Ground-state bootstrap of coupled anharmonic modes

On the whole of ℝ³, with ħ = 1, H = ½(p_x² + p_y² + p_z²) + V and
  V = 0.5x² + 0.1x⁴ + 0.5y⁴ + 0.25z⁴ − 0.5x²y − 0.5xyz + 0.5xz.
Bound the ground energy E₀ on both sides.

Bounds, including derived ones, are rounded outwards (lower ones down, upper ones up). Widths, growth factors and percentages come from the printed numbers, and keep two significant digits.

The ground state is invariant under (x, z) → (−x, −z). The partial derivatives of V are
  V_x = 0.4x³ − xy − 0.5yz + x + 0.5z
  V_y = 2y³ − 0.5x² − 0.5xz
  V_z = z³ − 0.5xy + 0.5x
Stationarity, ⟨[H, O]⟩ = 0, gives
  O = xp_x: ⟨p_x²⟩ = 0.4⟨x⁴⟩ − ⟨x²y⟩ − 0.5⟨xyz⟩ + ⟨x²⟩ + 0.5⟨xz⟩
  O = yp_y: ⟨p_y²⟩ = 2⟨y⁴⟩ − 0.5⟨x²y⟩ − 0.5⟨xyz⟩
  O = zp_z: ⟨p_z²⟩ = ⟨z⁴⟩ − 0.5⟨xyz⟩ + 0.5⟨xz⟩
  O = p_y: 2⟨y³⟩ − 0.5⟨x²⟩ − 0.5⟨xz⟩ = 0
  O = xp_z − zp_x: −0.4⟨x³z⟩ + ⟨xz³⟩ − 0.5⟨x²y⟩ + ⟨xyz⟩ + 0.5⟨yz²⟩ + 0.5⟨x²⟩ − ⟨xz⟩ − 0.5⟨z²⟩ = 0
So E₀ = ⟨ε⟩, with ε = 0.3x⁴ + 1.5y⁴ + 0.75z⁴ − 1.25x²y − 1.25xyz + x² + xz.

Every state has ⟨O†O⟩ ≥ 0, and the ground state also has ⟨O†[H, O]⟩ ≥ 0, as O cannot lower its energy. For O = ∂_x + W, with a polynomial W, these are ⟨P⟩ ≥ 0 and ⟨N⟩ ≥ 0, where
  P = xV_x + W² − W_x, N = ½V_xx − 2WV_x + 0.5|∇W|², and likewise in the other variables.

From below:
  O = ∂_x + x + 0.2z − 0.1xy − 0.2yz: P₁ = 0.4x⁴ + 0.01x²y² + 0.04xy²z + 0.04y²z² − 1.2x²y − 0.94xyz − 0.08yz² + 2x² + 0.9xz + 0.04z² + 0.1y − 1
  O = ∂_y − 0.1 + 0.9y − 0.3x² − 0.1xz + 0.1y² + 0.1z²: P₂ = 0.09x⁴ + 0.06x³z − 0.06x²y² − 0.05x²z² − 0.02xy²z − 0.02xz³ + 2.01y⁴ + 0.02y²z² + 0.01z⁴ − 1.04x²y − 0.68xyz + 0.18y³ + 0.18yz² + 0.06x² + 0.02xz + 0.79y² − 0.02z² − 0.38y − 0.89
  O = ∂_z + 0.2x + 0.7z − 0.2xy − 0.1yz: P₃ = 0.04x²y² + 0.04xy²z + 0.01y²z² + z⁴ − 0.08x²y − 0.82xyz − 0.14yz² + 0.04x² + 0.78xz + 0.49z² + 0.1y − 0.7
  ε − 0.5P₁ − 0.5P₂ − 0.5P₃ = 0.055x⁴ − 0.03x³z + 0.005x²y² + 0.025x²z² − 0.03xy²z + 0.01xz³ + 0.495y⁴ − 0.035y²z² + 0.245z⁴ − 0.09x²y − 0.03xyz − 0.09y³ + 0.02yz² − 0.05x² + 0.15xz − 0.395y² − 0.255z² + 0.09y + 1.295
This equals 1.03 + vᵀGv, where the positive pivots of G's Gaussian elimination show that it is a sum of squares:
  v = (z², y², xz, x², y, 1), G = [0.245, −0.0175, 0.005, −0.043, 0.01, −0.1275; −0.0175, 0.495, −0.015, 0.0025, −0.045, −0.23; 0.005, −0.015, 0.111, −0.015, −0.015, 0.075; −0.043, 0.0025, −0.015, 0.055, −0.045, −0.025; 0.01, −0.045, −0.015, −0.045, 0.065, 0.045; −0.1275, −0.23, 0.075, −0.025, 0.045, 0.265], pivots ≈ 0.25, 0.49, 0.11, 0.046, 0.013, 0.0051
Hence E₀ ≥ 1.03.

From above:
  O = ∂_x + 1.5x + 0.1z: N₄ = −1.2x⁴ − 0.08x³z + 3x²y + 1.7xyz + 0.1yz² − 2.4x² − 1.7xz − 0.1z² − 0.5y + 1.63
  O = ∂_y + 2.5y: N₅ = −10y⁴ + 2.5x²y + 2.5xyz + 3y² + 3.125
  O = ∂_z + 0.1x + 1.8z: N₆ = −0.2xz³ − 3.6z⁴ + 0.1x²y + 1.8xyz − 0.1x² − 1.8xz + 1.5z² + 1.625
  −ε − 0.4N₄ − 0.2N₅ − 0.3N₆ = 0.18x⁴ + 0.032x³z + 0.06xz³ + 0.5y⁴ + 0.33z⁴ − 0.48x²y − 0.47xyz − 0.04yz² − 0.01x² + 0.22xz − 0.6y² − 0.41z² + 0.2y − 1.7645
This equals −2.44 + Σ vᵀGv:
  v = (z², y², xz, x², y, 1), G = [0.33, 0, 0.03, −0.009, −0.02, −0.312; 0, 0.5, 0, −0.11, 0, −0.331; 0.03, 0, 0.018, 0.016, −0.02, −0.041; −0.009, −0.11, 0.016, 0.18, −0.089, −0.06; −0.02, 0, −0.02, −0.089, 0.062, 0.1; −0.312, −0.331, −0.041, −0.06, 0.1, 0.6755], pivots ≈ 0.33, 0.50, 0.015, 0.14, 0.0039, 0.032
  v = (xy, z, x), G = [0.22, −0.215, −0.151; −0.215, 0.214, 0.151; −0.151, 0.151, 0.11], pivots ≈ 0.22, 0.0039, 0.0033
Hence E₀ ≤ 2.44.

Give weight 1 to x, y and z and weight 2 to each momentum. Both conditions, for all O up to a total weight, and stationarity, for products of two such O, form a semidefinite program in the moments. Its least and greatest ⟨H⟩ bound E₀, and its duals are checked exactly. The width between the bounds is relative to the zero-point energy, E₀ − min V ≈ 1.49.

constraints | free moments | lower | upper | width | seconds
⟨V⟩ with position moments only | 18 | −0.0220 | none | — | 0.02
weight 2, without ⟨O†[H, O]⟩ ≥ 0 | 16 | 1.13 | none | — | 0.02
weight 2 (13 operators) | 24 | 1.13 | 2.24 | 0.74 | 0.03
weight 3 (32 operators) | 68 | 1.4658 | 1.517 | 0.034 | 0.2
weight 4 (71 operators) | 135 | 1.470449 | 1.47128 | 5.6×10⁻⁴ | 3
weight 5 (140 operators) | 274 | 1.47047943 | 1.4704812 | 1.2×10⁻⁶ | 46

Trial states give E₀ ≤ 1.499 (Hartree product) and E₀ ≤ 1.47047956 (24 oscillator states a variable). The bootstrap's upper bound passes the first at weight 4.

With constraints left out at weight 3, each bound's distance from the opposite end of the best interval, [1.47047943, 1.47047956], grows by the factor in brackets:

restriction | lower | upper
momenta appear in no product | 1.459 (×2.5) | 2.09 (×13)
⟨O†O⟩ only without momenta | 0.47 (×210) | 2.00 (×11)
⟨O†[H, O]⟩ ≥ 0 only to weight 2, stationarity kept | 1.13 (×73) | 2.24 (×17)
no O of weight 3 acts on y | 1.30 (×36) | 1.85 (×8.2)
no O of weight 3 acts on z | 1.33 (×30) | 1.74 (×5.8)

The same constraints bound other means. The further columns are uncertified.

mean of | certified at weight 3 | a loose optimum at weight 2, without ⟨O†[H, O]⟩ ≥ 0 | Hartree product state
y | [0.083, 0.120] | 0.060 | 0.11
x² | [0.448, 0.468] | 0.5391 | 0.43
y² | [0.358, 0.387] | 0.51 | 0.37
z² | [0.450, 0.489] | 0.70 | 0.46
x²y² | [0.169, 0.206] | 0.28 | 0.16
y²z² | [0.161, 0.216] | 0.36 | 0.17
xz | [−0.087, −0.062] | −0.16 | 0 within 10⁻⁴
x⁴ | [0.583, 0.636] | 0.3121 | 0.52
p_x² | [0.572, 0.587] | 0.51 | 0.59

The loose optimum has ⟨x⁴⟩/⟨x²⟩² = 1.07, while the true ratio is in [2.66, 3.17]. A Gaussian with variances 0.42, 0.34 and 0.44, centred at (0, 0.1, 0), gives E₀ ≤ 1.5202, above the best upper bound by 3.3% of the zero-point energy. The harmonic approximation min V + ½Σω, with min V ≈ −0.022 and ω ≈ 0.58, 0.75, 1.35, gives 1.318, which is provably too low.